The monomer–dimer gas on a three-dimensional net with coordination 4, 6 and 8

The infinite net has sites A, B and C in each cell (r₁,r₂,r₃). The bonds are A–A(0,0,1), A–B, A–B(1,0,0), A–B(1,−1,0), A–C(0,0,−1), B–B(0,0,1), B–C, B–C(0,1,0), B–C(−1,1,0) and their translates, where a bare letter means cell 0. Dimers cover bonds, no two sharing a site, with activity z = 1. Bound the pressure p = lim (ln Z)/N per site.

Bounds are rounded outwards (lower ones down, upper ones up), and the gaps between them come from the printed numbers.

By Heilmann–Lieb the matching polynomial's roots are real, with squares x ≤ 4(8 − 1) = 28. So p is the mean of g(x) = ½ ln(1 + x), whose derivatives alternate in sign. By Godsil, ⟨xᵏ⟩ counts closed walks of length 2k on the tree of self-avoiding paths.

From A, the paths of 1, 2, … steps number 6, 34, 178, 892, 4610, and the closed walks of 2, 4, … steps 6, 6² + 2×5 + 3×7 + 3 = 70, 6³ + 2×6×34 + 2×5² + 3×7² + 3² + 178 = 1008, then 16056 and 271158.
From B, the paths of 1, 2, … steps number 8, 38, 200, 1040, 5234, and the closed walks of 2, 4, … steps 8, 8² + 3×5 + 2×7 + 3×3 = 102, 8³ + 2×8×38 + 3×5² + 2×7² + 3×3² + 200 = 1520, then 24580 and 418150.
From C, the paths of 1, 2, … steps number 4, 26, 136, 686, 3590, and the closed walks of 2, 4, … steps 4, 4² + 5 + 3×7 = 42, 4³ + 2×4×26 + 5² + 3×7² + 136 = 580, then 9034 and 150440.
With ten rings of 4 bonds per cell, the mean first departs from that on the tree of all non-reversing paths at k = 4: 49750/3 − 8×10/3 = 49670/3.

For k = 0, 1, …, the moments mₖ = ⟨xᵏ⟩ begin 1, 6, 214/3, 1036, 49670/3, 279916, 14735044/3, 265485560/3. The means of (28 − x)xᵏ begin 22, 290/3, 2884/3, 37354/3, 551012/3, 8777900/3.

A Gauss, Radau or Lobatto rule replaces the spectrum by a few weighted nodes with the same moments up to order K, fixing none, one or both ends of x's range as nodes. The others are the roots of a polynomial that is orthogonal under the weight which vanishes at those ends. The rule integrates a Hermite interpolant of g, whose remainder has one sign, so rules with a node at 0 give lower bounds and the others upper bounds.
K = 1: Lobatto gives (11/14) g(0) + (3/14) g(28), so p ≥ 0.360.
   Gauss gives g(6), so p ≤ 0.973.
K = 2: Radau gives (53/107) g(0) + (54/107) g(107/9), so p ≥ 0.645.
   Radau gives (726/779) g(145/33) + (53/779) g(28) ≈ 0.785 + 0.115, so p ≤ 0.900.
K = 3: Lobatto gives 0.4386 g(0) + 0.53837 g(1442/145) + 0.02307 g(28) ≈ 0 + 0.6441 + 0.0388, so p ≥ 0.682.
   Gauss, from the roots of 159x² − 2736x + 5074, gives 0.7006 g(2.114) + 0.2994 g(15.09) ≈ 0.398 + 0.416, so p ≤ 0.814.
K = 4: Radau, from the roots of 2537x² − 57237x + 242429, gives 0.3299 g(0) + 0.4735 g(5.651) + 0.1966 g(16.91) ≈ 0 + 0.4486 + 0.2836, so p ≥ 0.732.
   Radau, from the roots of 26561x² − 407251x + 628801, gives 0.6503 g(1.742) + 0.34173 g(13.591) + 0.007958 g(28) ≈ 0.3280 + 0.4580 + 0.0134, so p ≤ 0.800.
K = 5: Lobatto, from the roots of 628801x² − 13016136x + 48449323, gives 0.3038 g(0) + 0.4611 g(4.866) + 0.23237 g(15.834) + 0.002754 g(28) ≈ 0 + 0.4079 + 0.3280 + 0.0046, so p ≥ 0.740.
   Gauss, from the roots of 239939x³ − 6696402x² + 45008015x − 40948218, gives 0.52705 g(1.075) + 0.33534 g(8.804) + 0.13761 g(18.03) ≈ 0.192 + 0.383 + 0.203, so p ≤ 0.778.

Gaps are relative to the last row's midpoint, p ≈ 0.763, and K = 9 is skipped.
K | p ≥ | p ≤ | gap/p
6 | 0.753 | 0.774 | 2.8%
7 | 0.755 | 0.768 | 1.7%
8 | 0.7593 | 0.7662 | 0.90%
10 | 0.7613 | 0.7638 | 0.33%
These rules and 10 exact moments took 2 s. The Mayer series begins 3 − 107/6 + 518/3 − 24835/12 ≈ −1912, with growing terms. At K = 8, knowing only x ≤ 56 gives p ≤ 0.7669, and having no ceiling p ≤ 0.7675, which multiply the gap by 1.1 and 1.2.

The covered share of the sites is ρ = ⟨zx/(1 + zx)⟩. Its derivatives in x alternate too, and the rules without the top node are Padé approximants. These are the first few.
ρ ≤ 6z/(1 + 6z) ≤ 0.8572
ρ ≥ 54z/(9 + 107z) ≥ 0.4655
ρ ≤ (954z + 5074z²)/(159 + 2736z + 5074z²) ≤ 0.7565
ρ ≥ (45666z + 487348z²)/(7611 + 171711z + 727287z²) ≥ 0.5879
K = 10 gives 0.657 ≤ ρ ≤ 0.669. The Bethe approximation, which ignores rings, gives p ≈ 0.7616, and that is not excluded by the bounds.